One biased qubit and three modes with transverse and anisotropic coupling

With Pauli matrices X, Y, Z and untruncated oscillators a, b and c, in units of a's quantum,
H = 0.1X + 0.5Z + a†a + 2b†b + 0.5c†c + 0.4X(a + a†) + 0.5X(b + b†) + [(0.6X − 0.3iY)c† + h.c.].
Bound the ground energy E from below, by sums of squares and by constraints on the ground state's moments.

Bounds are rounded outwards (lower ones down, upper ones up). Gaps and percentages come from the printed numbers, unless stated otherwise.

H is real. A Ritz state with up to 14 quanta gives E ≤ −1.17610931, which is S ≈ 0.666 below the uncoupled level at −0.510. Dropping the squares A†A with A = 0.4X + a, 2A†A with A = 0.25X + b and 0.5A†A with A = 1.2X − 0.6iY + c leaves −1.185 + 0.1X − 0.22Z, so E ≥ −1.4267, a gap of 0.38 S.

Any other squares A†A may be dropped too, if what remains acts on the qubit alone. Letting A combine a, a†, b, b†, c, c† and qubit operators of the same symmetry gives −1.2572, closing 68% of that gap. Further terms in A, the best pair first, with the runners-up in brackets:
Zc and Zc†: −1.1908, 94% closed (in their place, the pair with Za would reach about −1.2304 and that with Zb −1.2413).
iYc and iYc†: −1.1826, 97% closed (in their place, the pair with Xc would reach about −1.1831 and that with Xa −1.1897).

Pruned and rounded, such a certificate is H = R + Σ Qᵢⱼvᵢ†vⱼ, with Q positive semidefinite and given by its lower triangle:
v = (X, iY, a, b, c, c†, Zc, Zc†),
Q = [0.683; −0.216, 0.399; 0.4, 0, 1; 0.5, 0, 0, 2; 0.27, −0.121, 0, 0, 0.223; 0.029, 0.03, 0, 0, 0, 0.026; −0.12, 0.271, 0, 0, −0.026, 0, 0.225; 0.029, 0.03, 0, 0, 0, 0.026, 0, 0.026].
Expanding reproduces H's terms with oscillators, here up to adjoints:
Xa: 0.4
Xb: 0.5
Xc: 0.27 + 0.029 + 0.271 + 0.03 = 0.6
iYc: 0.12 + 0.029 + 0.121 + 0.03 = 0.3
a†a: 1
b†b: 2
c†c: 0.223 + 0.026 + 0.225 + 0.026 = 0.5
Zc†c: −2·0.026 + 2·0.026 = 0
What remains is R = −1.134 + 0.1X + 0.016Z, whose lowest eigenvalue gives E ≥ −1.236. This short version closes 76% of the first gap.

Allowing every A that is linear in the oscillators is the same as minimizing ⟨H⟩ over moments of degree 2 with all ⟨A†A⟩ ≥ 0, and gives −1.1806. An eigenstate also has ⟨[H, O]⟩ = 0, which that optimum violates. Of the most violated cases, these four gain most, with shares from unrounded bounds:
[H, Xc] = −0.6 − 0.3Z − 0.5Xc + iYc + 0.6(Zc² − Zc†c) has the mean 0.044. Imposed alone, it closes 26% of what is left.
[H, Zc] = 0.3X − 0.6iY − 0.2iYc − 0.5Zc − 0.8i(Yac + Ya†c) − i(Ybc + Yb†c) − 0.6(Xc² − Xc†c) − 1.2i(Yc² + Yc†c) has the mean −0.061. Imposed alone, it closes 15% of what is left.
[H, Xa] = −0.4 − Xa + iYa + 0.6(Zac − Zc†a) has the mean 0.016. Imposed alone, it closes 3.7% of what is left.
[H, iYc] = −0.3 − 0.6Z + Xc − 0.5iYc − 0.2Zc − 0.8(Zac + Za†c) − Zbc − Zb†c − 1.2(Zc² + Zc†c) has the mean −0.072. Imposed alone, it closes 3.5% of what is left.
A ground state has ⟨O†[H, O]⟩ ≥ 0 as well, since O cannot lower its energy. The cases that limit the fourth moments are
O = a²: ⟨0.8Xa†²a + 2a†²a²⟩ ≤ 0.
O = ab: ⟨0.5Xa†b†a + 0.4Xa†b†b + 3a†b†ab⟩ ≤ 0.
O = ac: ⟨0.6Xa†c†a − 0.3iYa†c†a + 0.4Xa†c†c + 1.5a†c†ac⟩ ≤ 0.
O = b²: ⟨Xb†²b + 4b†²b²⟩ ≤ 0.
O = bc: ⟨0.6Xb†c†b − 0.3iYb†c†b + 0.5Xb†c†c + 2.5b†c†bc⟩ ≤ 0.
O = c²: ⟨1.2Xc†²c − 0.6iYc†²c + c†²c²⟩ ≤ 0.

In the table O runs over the products whose commutator fits the degree, and ⟨Oᵢ†[H, Oⱼ]⟩ is a positive matrix.
constraints | moments | lower bound | gap/S | time
degree 2: squares | 59 | −1.1806 | 0.0067 | 20 ms
and [H, O] | 59 | −1.1773 | 0.0018 | 20 ms
and O†[H, O] | 59 | −1.1773 | 0.0018 | 40 ms
degree 4: squares alone | 429 | −1.1806 | 0.0067 | 0.4 s
and O†[H, O] for O = a², ab, ac, b², bc, c² | 429 | −1.17675 | 9.6e-4 | 0.3 s
and [H, O] | 429 | −1.176141 | 4.8e-5 | 0.5 s
and O†[H, O] | 429 | −1.17610943 | 1.8e-7 | 0.8 s
Squares of degree 4 alone gain nothing, as their quartic terms cannot cancel. The solver's residuals are bounded with the ground state's ‖aᵏψ‖ ≤ 0.4ᵏ, ‖bᵏψ‖ ≤ 0.25ᵏ and ‖cᵏψ‖ ≤ 1.8ᵏ, which follow from taking those powers for O. Maximizing ⟨H⟩ under the last row's constraints gives E ≤ −1.1672 with no trial state.

With ⟨H⟩ held below the Ritz bound, the sixth row encloses these moments of the equal mixture of ground states:
moment | first row's optimum (uncertified) | proved
⟨X⟩ | −0.905 | [−0.964, −0.960]
⟨Z⟩ | −0.201 | [−0.225, −0.223]
⟨Xa⟩ | −0.379 | [−0.3787, −0.3783]
⟨Xb⟩ | −0.240 | [−0.2390, −0.2387]
⟨Xc⟩ | −1.118 | [−1.114, −1.112]
⟨iYc⟩ | −0.087 | [−0.055, −0.052]
⟨a²⟩ | 0.152 | [0.1513, 0.1515]
⟨a†a⟩ | 0.149 | [0.1494, 0.1498]
⟨b†b⟩ | 0.059 | [0.0587, 0.0589]